Temple and Lehmann bounds for a Jaffe halo in the d wave

In the continuum in three dimensions, H = −½∇² + V(r) (ħ = 1, unit mass), with V(r) = −10 ln(1 + 1/r). Bound the lowest level E with ℓ = 2, using N-term polynomials in r times r³ e^(−2r) or in r² times r³ e^(−0.5r²) as reduced radial functions. Errors are relative to the binding energy.

Bounds are rounded outwards (lower ones down, upper ones up), and Temple's parameter ρ is rounded down. Errors and the gap come from the printed numbers.

Temple's bound, E ≥ ⟨H⟩ − σ²/(ρ − ⟨H⟩) with σ² = ⟨H²⟩ − ⟨H⟩², follows from (H − E)(H − ρ) ≥ 0. It needs a ρ above ⟨H⟩ and no higher than the rest of this sector's spectrum. Interval arithmetic shows V ≥ −0.589 − 6.95/r. That Coulomb potential, a constant plus ½[−b/r] with b = 13.9, adds ½[−b²/(2n + 6)²] to that constant for n nodes. It therefore has its second level at −0.589 + ½[−(13.9/8)²] ≈ −2.0985, so take ρ = −2.1. For reference, node counting gives −2.98477156 < E < −2.98477155. The tables give the N-term Ritz upper bound, that state's variance and Temple bound, and Lehmann's lower bound. Brackets give errors from the middle of the node count's interval.

For u = r³ e^(−2r), Hu/u = 6/r − 2 − 10 ln(1/r + 1). ⟨1/r⟩ = 2/3 ≈ 0.666667 and ⟨ln(1/r + 1)⟩ ≈ 0.497188, so ⟨H⟩ ≈ −2.97188. The square is 36/r² − 24/r + 4 − 120 ln(1/r + 1)/r + 40 ln(1/r + 1) + 100 ln²(1/r + 1), so ⟨H²⟩ ≈ 19.2000 − 16.0000 + 4.0000 − 45.4204 + 19.8875 + 27.2731 ≈ 8.9402 and σ² ≈ 0.1081. Temple subtracts 0.1081/0.8719 ≈ 0.1240.
With u normalized and ru added, the matrices of 1, H and H² are S ≈ [[1, 1.75], [1.75, 3.5]], H ≈ [[−2.97188, −5.2398], [−5.2398, −9.9406]] and G ≈ [[8.94019, 15.5601], [15.5601, 28.8775]]. From the unrounded entries, Ritz's equation is λ² + 4.57804λ + 4.76982 ≈ 0. Lehmann's bound, the best Temple bound in the span, is the root below ρ of det(G − ρH − λ(H − ρS)), here λ² + 1.52895λ − 4.41445 ≈ 0.
N | Ritz | its σ² | its Temple bound | Lehmann
1 | −2.971 (0.46%) | 0.108 | −3.10 (3.9%) | −3.10 (3.9%)
2 | −2.974 (0.36%) | 0.0729 | −3.058 (2.5%) | −3.001 (0.54%)
3 | −2.9835 (0.043%) | 0.0105 | −2.996 (0.38%) | −2.9891 (0.15%)
4 | −2.984702 (0.0023%) | 0.000793 | −2.98560 (0.028%) | −2.98512 (0.012%)
6 | −2.98477132 (7.9×10⁻⁶%) | 0.0000104 | −2.984784 (0.00042%) | −2.9847778 (0.00021%)
At N = 6 (1.9 s), the Ritz state's innermost 1% of probability carries 93% of σ², and its outermost 1% carries 1%. The node count's ρ = −1.92 would take Lehmann's bound to −2.9847766 (0.00017%).

For u = r³ e^(−0.5r²), Hu/u = 3.5 − 0.5r² − 10 ln(1/r + 1). ⟨r²⟩ = 7/2 = 3.5 and ⟨ln(1/r + 1)⟩ ≈ 0.464530, so ⟨H⟩ ≈ −2.89530. The square is 12.25 − 3.5r² + 0.25r⁴ − 70 ln(1/r + 1) + 10r² ln(1/r + 1) + 100 ln²(1/r + 1), so ⟨H²⟩ ≈ 12.25000 − 12.25000 + 3.93750 − 32.51710 + 14.41967 + 22.83684 ≈ 8.67691 and σ² ≈ 0.29415. Temple subtracts 0.29415/0.79530 ≈ 0.3699.
Adding r²u gives S ≈ [[1, 3.5], [3.5, 15.75]], H ≈ [[−2.8953, −10.0447], [−10.0447, −40.2101]] and G ≈ [[8.67691, 29.7685], [29.7685, 112.697]]. From the unrounded entries, Ritz's equation is λ² + 4.42811λ + 4.43569 ≈ 0. Lehmann's is λ² + 3.62428λ + 1.18225 ≈ 0.
N | Ritz | its σ² | its Temple bound | Lehmann
1 | −2.895 (3.0%) | 0.294 | −3.27 (9.6%) | −3.27 (9.6%)
2 | −2.896 (3.0%) | 0.300 | −3.28 (9.9%) | −3.27 (9.6%)
3 | −2.9635 (0.71%) | 0.144 | −3.14 (5.2%) | −3.09 (3.5%)
4 | −2.967 (0.60%) | 0.128 | −3.12 (4.5%) | −3.085 (3.4%)
6 | −2.9793 (0.18%) | 0.0646 | −3.053 (2.3%) | −3.037 (1.7%)
8 | −2.9826 (0.073%) | 0.0358 | −3.024 (1.3%) | −3.016 (1.0%)
At N = 8 (1.7 s), the Ritz state's innermost 1% of probability carries 60% of σ², and its outermost 1% carries 4%.

With ρ = −2.1, the tables give at best −2.9847778 ≤ E ≤ −2.98477132, a gap of 0.00022%.